Entropy of the five-colouring problem on the square lattice

The infinite square lattice has a site at each integer (x,y). Bonds join sites that differ by (1,0) or (0,1). Each site has one of the colours a, b, c, d, e, and δᵢⱼ is 1 for equal colours and 0 otherwise. The Boltzmann weight has a factor (1 − δᵢⱼ) for each bond. Z sums these weights on a box of N sites with free boundaries. Bound p = lim (ln Z)/N, the entropy per site.

Bounds are rounded outwards (lower ones down, upper ones up). Gaps and percentages come from the printed numbers.

Label sublattices by x + y mod 2, and give the states a, b, c, d, e independent probabilities (0, 0, 1/3, 1/3, 1/3) on sublattice 0; (1/2, 1/2, 0, 0, 0) on sublattice 1, which breaks no exclusion. No state has an entropy above p, so p ≥ 0.8958.

Order the sites by y, then x, and write the weight as a product of one factor W per site, which depends on that site and on a few earlier ones, its shield. Summing over the last site turns its W into a number R(shield), and so on backwards, so each site multiplies Z by between min R and max R. Moving a positive factor from some sites in one W to their translates in another leaves p unchanged, and can make R more even. Site 0 is the origin, and its shield is the first k of 1, 2, … = (−1,0), (0,−1), (1,−1), (2,−1), (3,−1), (−2,0), (4,−1), (−3,0), (5,−1). Shield states are listed up to permuting the colours. States that break an exclusion within the shield cannot occur, and are left out.

With nothing moved, only the sites that interact with site 0 matter.
W = (1 − δ₀₁)(1 − δ₀₂), so R(aa) = 4, R(ab) = 3.
Hence 3 ≤ e^p ≤ 4, and 1.098 ≤ p ≤ 1.387.

At k = 3, move factors from 1,2 to 0,3.
With the exclusion already obeyed on 2–3, W = (1 − δ₀₁)(1 − δ₀₂) · (13/10)^(δ₀₃ − δ₁₂), so R(aab) = 1 + 3×10/13 = 43/13, R(aba) = 3, R(abc) = 13/10 + 2 = 33/10.
Hence 3 ≤ e^p ≤ 43/13, and 1.098 ≤ p ≤ 1.197.

At k = 4, move factors from 1,2 to 0,3 and 1,3 to 0,4.
With the exclusion already obeyed on 2–3 and 3–4, W = (1 − δ₀₁)(1 − δ₀₂) · (13/10)^(δ₀₃ − δ₁₂) · (10/11)^(δ₀₄ − δ₁₃), so R(aaba) = 1 + 3×10/13 = 43/13, R(aabc) = 1 + 100/143 + 2×10/13 = 463/143, R(abab) = R(abca) = R(abcb) = 3×11/10 = 33/10, R(abac) = 1 + 2×11/10 = 16/5, R(abcd) = 13/10 + 10/11 + 1 = 353/110.
Hence 16/5 ≤ e^p ≤ 43/13, and 1.163 ≤ p ≤ 1.197.

Next, arbitrary moved factors are optimized for each side separately, the lower one by a local search. The upper bound is then the Markov entropy decomposition, which replaces the entropy per site by that of a site given its shield. Gaps are relative to Δ ≈ 1.18, the midpoint of the best bounds.
k | shield states | p ≥ | p ≤ | gap/Δ | time
2 | 2 | 1.098 | 1.387 | 24% | 0.09 s
3 | 3 | 1.098 | 1.195 | 8.2% | 0.07 s
4 | 7 | 1.167 | 1.195 | 2.4% | 0.07 s
5 | 20 | 1.167 | 1.195 | 2.4% | 0.07 s
6 | 66 | 1.1735 | 1.1821 | 0.73% | 0.1 s
7 | 238 | 1.1739 | 1.1816 | 0.65% | 0.1 s
8 | 902 | 1.1777 | 1.1803 | 0.22% | 0.4 s
9 | 3,510 | 1.1779 | 1.1801 | 0.19% | 2 s

Adding (2,−1) at k = 4 divides the gap by 3.5, while adding (3,−1) at k = 5 doesn't change it to the digits shown. The Bethe approximation, 1.1632, lies 1.2% of Δ below the best lower bound. At k = 7, the upper bound is 1.387 with nothing moved, no better with one-site factors, 1.1861 with pairs, 1.1824 with triples and 1.1816 with four-site factors, as with all factors.